Sum-rule bounds on the Van Vleck susceptibility of hydrogen sulfide

Hydrogen sulfide, H₂S, lies in the yz plane, with z pointing from S along the bisector of its two equal bonds. It has S–H = 1.35 Å and ∠HSH = 92°. Ĥ is the Coulomb Hamiltonian of 8 electrons (10 more are frozen) in 8 orbitals: 4a₁² 2b₂² 5a₁² 2b₁² of Hartree–Fock (RHF) in aug-cc-pVDZ, and the 4 virtual combinations spanning their coupled response to a magnetic field along y. Its rounded integrals define a finite-basis problem, not the continuum one. Energies are in Eh, with totals counted from E(RHF) = −398.698 Eh. The Fock levels are 4a₁ −0.981 (74% on S), 2b₂ −0.586 (52% on H), 5a₁ −0.501 (79% on S), 2b₁ −0.385 (100% on S), v₁ 0.251, v₂ 0.358, v₃ 0.503 and v₄ 1.404. Percentages are uncertified weights of orbitals on sets of like atoms and, below, of vectors in excitations i → a of the RHF determinant (only the largest are listed).

ψ is the lowest of 480 ¹A₁ states (in C₂v). An excited state n, at ω above it, has strength s = |⟨n|L_y|ψ⟩|², with the electrons' angular momentum taken about the centre of nuclear charge. Bound ξ_yy = ½Σs/ω in atomic units, from the sums m_k = Σsωᵏ, which are expectation values in ψ, and a sharp floor under ω. Bounds are rounded outwards. Widths are taken from the printed bounds; other table entries, intermediate steps and diagnostics use unrounded values.

L_y takes ψ into 444 excited ¹B₁ states, as 51% 2b₂ → v₃, 12% 2b₁ → v₁ and 11% 5a₁ → v₄. The lowest (95% 2b₁ → v₁) has ω ≥ Δ = 0.361. Both ψ and Δ come from an untimed diagonalization, and are then verified. The sums are m₀ = 0.935379, m₁ = 0.868867, m₂ = 1.02690 and m₃ = 1.47816. Putting every ω at Δ gives Unsöld's ξ_yy ≤ ½m₀/Δ = 0.46769/0.361 ≈ 1.30. The mean is a₁ = m₁/m₀ = 0.92889, so by convexity ξ_yy ≥ 0.46769/0.92889 ≈ 0.503. With the variance b₁² = m₂/m₀ − a₁² ≈ 0.23500, the worst case is a 2×2 matrix with elements a₁, b₁ and a* that has one level at Δ. That needs a* = 0.361 + 0.23500/(0.92889 − 0.361) ≈ 0.7748, so ξ_yy ≤ 0.46769/(0.92889 − 0.23500/0.7748) ≈ 0.748. From m₃ the true element is a₂ ≈ 1.456, and 0.46769/(0.92889 − 0.23500/1.456) ≈ 0.609 is a lower bound again. In general the sums through m_2k fix k Lanczos steps, and ξ_yy = ½m₀/(a₁ − b₁²/(a₂ − b₂²/…)). As the derivatives of 1/ω alternate in sign, this is too low when cut off after a_k (Gauss), and too high when closed by the a* that puts a pole at Δ (Radau):
k | a_k | b_k | a* | ξ_yy ≥ | ≤ | width/middle
1 | 0.9289 | 0.4848 | 0.7748 | 0.503 | 0.748 | 39%
2 | 1.456 | 0.5599 | 0.8211 | 0.609 | 0.659 | 7.9%
3 | 1.260 | 0.8384 | 1.961 | 0.636 | 0.653 | 2.6%
4 | 2.521 | 1.086 | 2.467 | 0.6475 | 0.6515 | 0.62%
5 | 2.880 | 0.9070 | 2.355 | 0.65070 | 0.65128 | 0.089%
6 | 3.671 | 1.391 | 1.831 | 0.65104 | 0.65122 | 0.028%

The 6 steps take 2 ms. At k = 2, Gauss puts the rounded strengths 0.6912 at 0.641 and 0.2442 at 1.744, and Radau 0.2123 at 0.361, 0.5816 at 0.886 and 0.1414 at 1.960. The uncertified spectrum's main lines are 0.181 at 0.361 (95% 2b₁ → v₁), 0.475 at 0.807 (93% 2b₂ → v₃) and 0.0644 at 1.606 (68% 5a₁ → v₄). Radau's pole at Δ gives 45% of its bound, and the real level 38% of ξ_yy. The upper side has 15% of the unrounded slack.

For comparison, coupled Hartree–Fock with all electrons and all of aug-cc-pVDZ gives ξ_yy = 0.688 (uncertified). Adding the diamagnetic term −¼⟨Σ(x² + z²)⟩ = −7.11909 of all electrons to the last row puts the magnetizability along y, in this space and about this origin, in [−6.469, −6.467].

Changing S–H from 1.35 Å, with new orbitals:
S–H | Δ | m₀ | a₁ | b₁ | ξ_yy at k = 1 | at k = 6
1.20 Å | 0.440 | 0.7930 | 1.018 | 0.487 | [0.389, 0.537] | [0.482632, 0.482684]
1.60 Å | 0.235 | 1.265 | 0.7735 | 0.462 | [0.817, 1.453] | [1.1835, 1.1847]
1.80 Å | 0.170 | 1.596 | 0.6579 | 0.411 | [1.21, 2.42] | [1.9141, 1.9177]
2.20 Å | 0.089 | 2.441 | 0.4931 | 0.267 | [2.47, 5.44] | [4.722, 4.738]

So ξ_yy rises at each step from 1.20 Å to 2.20 Å.